A correlation in the three-state Potts antiferromagnet in a field on the edge-decorated diamond lattice

The infinite edge-decorated diamond lattice has sites A to F in each cell (x,y,z). The bonds are A–B, A–F(0,0,−1), B–C, B–D, B–E(−1,0,0), C–F(0,−1,0), D–F, E–F and their translates, where a bare letter means cell 0. Each site has a colour a, b or c. δᵢⱼ is 1 for equal colours, uᵢ is 1 for colour a, and both are otherwise 0. The Boltzmann weight has a factor (1/4)^δᵢⱼ for each bond and (4/3)^uᵢ for each site. Bound ⟨δᵢⱼ⟩ on sites D and F, averaged over the lattice's symmetries, in any periodic Gibbs state.

Bounds are rounded outwards (lower ones down, upper ones up), and the gaps between them come from the printed numbers.

Averaging over lattice symmetries and exchanging b and c keeps a state Gibbs. In a Gibbs state any finite set of free sites has Boltzmann probabilities given its boundary (the Dobrushin–Lanford–Ruelle equations), but the boundary's distribution is unknown. So any quantity's average lies between its least and greatest conditional mean, and terms that average to zero by symmetry may be added to it first. The tables give these conditional means, with one boundary state for each distinct row of means, and in each ⟨X⟩ is the wanted average.

Let site 0 = A be free, with the boundary 1 = B, 2 = F(0,0,−1). Take X = (δ₀₁ + δ₀₂)/2.
boundary | odds a:b:c | X
aa | 1:12:12 | 1/25
ab | 4:3:12 | 7/38
bb | 64:3:48 | 3/115
bc | 16:3:3 | 3/22
X is least at bb, so ⟨X⟩ ≥ 3/115. X is greatest at ab, so ⟨X⟩ ≤ 7/38.

Let sites 0 = A and 1 = B be free, with the boundary 2 = F(0,0,−1), 3 = C, 4 = D, 5 = E(−1,0,0). Take X = δ₀₁, Y = (δ₀₂ + δ₁₃ + δ₁₄ + δ₁₅)/4 and V = δ₀₂. By symmetry ⟨X⟩ = ⟨Y⟩ and ⟨X⟩ = ⟨V⟩.
boundary | X | Y | V | X − (1/3)(X − Y) + (1/7)(X − V) | X − (1/4)(X − Y) − (1/4)(X − V)
aaaa | 0.1563 | 0.0622 | 0.2082 | 0.118 | 0.146
aaab | 23/155 | 21/155 | 61/310 | 0.137 | 0.157
aabb | 0.1234 | 0.1340 | 0.1607 | 0.122 | 0.135
aabc | 11/107 | 121/428 | 14/107 | 0.159 | 0.155
abbb | 0.0832 | 0.0299 | 0.1025 | 0.063 | 0.075
abbc | 0.0578 | 0.0618 | 0.0658 | 0.0580 | 0.061
baaa | 0.07495 | 12/491 | 0.07454 | 0.0582 | 0.062
baab | 0.114 | 0.112 | 0.112 | 0.114 | 0.113
baac | 11/215 | 25/344 | 21/430 | 0.059 | 0.056
babb | 0.145 | 0.116 | 0.134 | 0.137 | 0.135
babc | 109/913 | 0.275 | 93/913 | 0.174 | 0.154
bacc | 0.062 | 0.076 | 93/1750 | 0.068 | 0.063
bbbb | 0.175 | 0.044 | 0.147 | 0.135 | 0.135
bbbc | 0.188 | 0.106 | 0.147 | 0.167 | 0.1573
bbcc | 0.168 | 0.106 | 0.129 | 0.153 | 0.143
bccc | 107/950 | 0.027 | 0.088 | 0.088 | 0.085
X − (1/3)(X − Y) + (1/7)(X − V) is least at abbc, so ⟨X⟩ ≥ 0.0580. X − (1/4)(X − Y) − (1/4)(X − V) is greatest at bbbc, so ⟨X⟩ ≤ 0.1573.

Let sites 0 = F(0,0,−1), 1 = A and 2 = B be free, with the boundary 3 = C(0,1,−1), 4 = D(0,0,−1), 5 = E(0,0,−1), 6 = C, 7 = D, 8 = E(−1,0,0). Take X = (δ₀₁ + δ₁₂)/2, Y = (δ₀₃ + δ₀₄ + δ₀₅ + δ₂₆ + δ₂₇ + δ₂₈)/6, V = u₁ and W = (u₃ + u₄ + u₅ + u₆ + u₇ + u₈)/6. By symmetry ⟨X⟩ = ⟨Y⟩ and ⟨V⟩ = ⟨W⟩.
boundary | X | Y | V | W | X − (3/17)(X − Y) − (1/36)(V − W) | X − (1/7)(X − Y) + (1/13)(V − W)
aaaaaa | 0.076 | 0.008 | 0.624 | 1 | 0.074 | 0.037
aaaaab | 0.0799 | 0.0517 | 385/634 | 5/6 | 0.081 | 0.058
aaaabb | 0.095 | 0.052 | 0.547 | 2/3 | 0.091 | 0.080
aaaabc | 0.1107 | 0.1715 | 0.4872 | 2/3 | 0.126 | 0.106
aaabbb | 0.128 | 0.009 | 0.419 | 1/2 | 0.109 | 0.105
aaabbc | 0.1567 | 0.0535 | 0.3077 | 1/2 | 0.144 | 0.127
aabaab | 0.0664 | 0.0876 | 0.5657 | 2/3 | 0.073 | 0.062
aabaac | 0.1026 | 0.1056 | 0.6170 | 2/3 | 0.105 | 0.099
aababb | 0.0754 | 0.0889 | 0.5025 | 1/2 | 0.078 | 0.078
aababc | 0.111 | 0.218 | 0.470 | 1/2 | 0.131 | 0.124
aabacc | 0.122 | 0.108 | 0.560 | 1/2 | 0.118 | 0.125
aabbbb | 0.110 | 0.052 | 0.388 | 1/3 | 0.098 | 0.106
aabbbc | 0.146 | 0.101 | 0.290 | 1/3 | 0.139 | 0.136
aabbcc | 0.156 | 0.102 | 0.296 | 1/3 | 0.148 | 0.145
aabccc | 0.1437 | 0.0610 | 0.4170 | 1/3 | 0.127 | 0.138
abbabb | 0.0777 | 0.0925 | 0.4390 | 1/3 | 0.077 | 0.088
abbabc | 0.112 | 0.220 | 0.409 | 1/3 | 0.129 | 0.133
abbacc | 0.136 | 0.112 | 0.501 | 1/3 | 0.127 | 0.145
abbbbb | 0.101 | 0.055 | 0.330 | 1/6 | 0.088 | 0.107
abbbbc | 0.1263 | 0.1022 | 0.2415 | 1/6 | 0.120 | 0.129
abbbcc | 0.138 | 0.102 | 0.248 | 1/6 | 0.129 | 0.139
abbccc | 0.140 | 0.063 | 0.360 | 1/6 | 0.121 | 0.144
abcabc | 0.1130 | 1/3 | 0.3523 | 1/3 | 0.151 | 0.14594
abcbbb | 0.114 | 0.170 | 0.292 | 1/6 | 0.120 | 0.132
abcbbc | 0.1156 | 0.2067 | 0.2028 | 1/6 | 0.131 | 0.131
bbbbbb | 0.0965 | 0.0060 | 0.2323 | 0 | 0.074 | 0.101
bbbbbc | 0.096 | 0.041 | 0.161 | 0 | 0.082 | 0.101
bbbbcc | 0.1026 | 0.0396 | 0.1630 | 0 | 0.087 | 0.106
bbbccc | 0.120 | 0.007 | 0.245 | 0 | 0.093 | 0.123
bbcbbc | 0.076947 | 0.066549 | 0.106142 | 0 | 0.07216 | 0.084
bbcbcc | 0.0785 | 0.0660 | 0.1065 | 0 | 0.073 | 0.085
X − (3/17)(X − Y) − (1/36)(V − W) is least at bbcbbc, so ⟨X⟩ ≥ 0.0721. X − (1/7)(X − Y) + (1/13)(V − W) is greatest at abcabc, so ⟨X⟩ ≤ 0.1460.

Using every such identity gives a linear program for the boundary states' probabilities. Each row below adds one set of free sites, which replaces any that it contains. Gaps are relative to |⟨δᵢⱼ⟩ − 1/3|, the distance from random states, which is 0.224 at the last row's midpoint.
region added | unknowns | ⟨δᵢⱼ⟩ ≥ | ⟨δᵢⱼ⟩ ≤ | gap | time
each single site | 13 | 0.029 | 0.178 | 67% | 0.01 s
A, B | 16 | 0.067 | 0.144 | 34% | <0.01 s
A, B, C | 20 | 0.079 | 0.123 | 20% | 0.01 s
F(0,0,−1), A, B | 72 | 0.079 | 0.123 | 20% | 0.03 s
A, B, C, D | 68 | 0.079 | 0.119 | 18% | 0.03 s
E(−1,0,0), A, B, C, D | 61 | 0.079 | 0.119 | 18% | 0.03 s
E(−1,0,0), F(−1,0,0), A, B, C, D | 85 | 0.103 | 0.116 | 5.8% | 0.7 s

In row 6, the range is [0.079, 0.122] from one region and its own symmetries alone, [0.079, 0.119] with identities between single sites and the same with those between pairs. The largest shifts, in total variation, that each neighbour alone can cause in a site's distribution sum to as much as 4×36/61 ≈ 2.36, so Dobrushin's criterion does not apply. With the weight (1/4)^(δᵢⱼ) changed to w^(δᵢⱼ), row 6 gives [0.020, 0.052] at w = 1/10, [0.043, 0.084] at w = 1/6, [0.147, 0.173] at w = 2/5 and [0.227, 0.235] at w = 3/5.